Consistent marginals for the spin-(1, ½, ½) Heisenberg distorted diamond chain

Each cell n ∈ ℤ has spins aₙ, bₙ and cₙ of lengths 1, ½ and ½ (ħ = 1), and

H = Σₙ [aₙ·bₙ + cₙ·aₙ₊₁ + 0.25 bₙ·cₙ + 2 (aₙ·cₙ + bₙ·aₙ₊₁)].

Bound the ground-state energy per cell, e, by requiring a cluster's density matrix to look translation invariant.

Gaps and percentages come from the printed, rounded numbers, unless stated otherwise.

On the consecutive sites a₁, b₁, c₁, a₂, b₂, c₂, a₃ (written a₁…a₃), sharing each term equally among its copies gives

K = (1/2) (a₁·b₁ + a₂·b₂ + c₁·a₂ + c₂·a₃) + (1/8) (b₁·c₁ + b₂·c₂) + a₁·c₁ + a₂·c₂ + b₁·a₂ + b₂·a₃,

whose translates add up to H. The lowest sectors of K begin at −4.253 for total spin 0 (13 multiplets), −4.5054 for 1 (30) and −3.387 for 2 (29). So e ≥ −4.5054 (bounds are verified and rounded outwards). Averaged over translations, the true state has the same reduced density matrix (marginal) on a₁…a₂ and a₂…a₃, and minimizing ⟨K⟩ under that condition raises the bound to −4.4499. To see what matters, each row below requires one more operator to have the same mean on all its copies in the cluster. Each was picked for its gain and simplicity, from up to 13 tried at that step.

operator | copies' means in the previous optimal density matrix | e ≥ | part of the full gain so far | lost if only this row is dropped (from unrounded values)
{bₙ·aₙ, aₙ·cₙ} (anticommutator) | 0.87, 0.54 | −4.4866 | 34% | 0.1%
{bₙ·aₙ₊₁, aₙ₊₁·cₙ} (anticommutator) | 0.54, 0.86 | −4.4674 | 68% | 0.1%
aₙ·cₙ | −0.904, −0.880 | −4.4655 | 72% | 27%
bₙ·aₙ₊₁ | −0.868, −0.912 | −4.4505 | 99% | 27%

The multipliers of these conditions add terms that cancel between translates. Rounded, they give the certificate

K′ = 0.5 a₁·b₁ + 0.5 a₂·b₂ + 0.5 c₁·a₂ + 0.5 c₂·a₃ + 0.125 b₁·c₁ + 0.125 b₂·c₂ + 0.5 a₁·c₁ + 1.5 a₂·c₂ + 1.5 b₁·a₂ + 0.5 b₂·a₃.

The multiplier of {bₙ·aₙ, aₙ·cₙ} rounds to zero. The multiplier of {bₙ·aₙ₊₁, aₙ₊₁·cₙ} rounds to zero. The lowest sectors of K′ begin at −4.270 for total spin 0, −4.4530 for 1 and −3.687 for 2. So e ≥ −4.4530. The last row's −4.4505 uses the multipliers before rounding, and the full −4.4499 uses all the conditions, in separate certificates.

Matrix-product states of bond dimension χ give e ≤ −3.616 (χ = 2), −4.318 (χ = 4), −4.381 (χ = 8) and −4.384 (χ = 16 to 32). The best product state found has −2.938, so the correlation energy is about 1.446. The table's three lower bounds impose no condition, equal means for the terms of H, and equal marginals. The gap from the third to −4.384 is given relative to the correlation energy.

best cluster tried of each length | states | no condition | terms of H | marginals | gap | time
a₁…a₂ | 36 | −4.632 | −4.632 | −4.632 | 17% | 0.08 s
b₁…c₂ | 48 | −4.591 | −4.591 | −4.591 | 14% | 0.06 s
a₁…c₂ | 144 | −4.596 | −4.591 | −4.591 | 14% | 0.1 s
a₁…a₃ | 432 | −4.5054 | −4.4502 | −4.4499 | 4.6% | 0.2 s
a₁…b₃ | 864 | −4.639 | −4.4502 | −4.442 | 4.0% | 0.3 s
a₁…c₃ | 1728 | −4.483 | −4.443 | −4.442 | 4.0% | 0.7 s
b₁…b₄ | 3456 | −4.616 | −4.438 | −4.406 | 1.5% | 3 s

Hence −4.406 ≤ e ≤ −4.384. The lower bound comes from the marginals on b₁…b₄, by a separate certificate that is not printed. On b₁…b₄, operators outside H close 59% of the gap left at −4.438.

uncertified mean | optimum on 7 spins | on 10 | trial state
aₙ·bₙ | −0.473 | −0.447 | −0.417
cₙ·aₙ₊₁ | −0.473 | −0.448 | −0.417
bₙ·cₙ | 0.204 | 0.200 | 0.192
aₙ·cₙ | −0.889 | −0.889 | −0.899
bₙ·aₙ₊₁ | −0.889 | −0.891 | −0.899
{bₙ·aₙ, aₙ·cₙ} | 0.616 | 0.553 | 0.498
{bₙ·aₙ₊₁, aₙ₊₁·cₙ} | 0.616 | 0.557 | 0.498

The optimum has entropy 1.58 bits on a₁…a₃ but 2.08 on a₁…a₂, a drop that no translation-invariant state can have. On b₁…b₄ the drop is 0.53 bits.

With coefficient g on O = aₙ·cₙ + bₙ·aₙ₊₁, equal marginals within a₁…c₃ and freshly optimized trial states with χ ≤ 16 give:

g | e ≥ | e ≤ | product state | gap | ⟨O⟩ at the optimum | in the trial state
0.5 | −2.196 | −2.168 | −1.438 | 3.8% | −0.922 | −0.797
1 | −2.810 | −2.740 | −1.938 | 8.7% | −1.436 | −1.401
2 | −4.442 | −4.384 | −2.938 | 4.0% | −1.769 | −1.799
3 | −6.283 | −6.249 | −3.938 | 1.5% | −1.892 | −1.911
4 | −8.203 | −8.183 | −4.938 | 0.62% | −1.942 | −1.951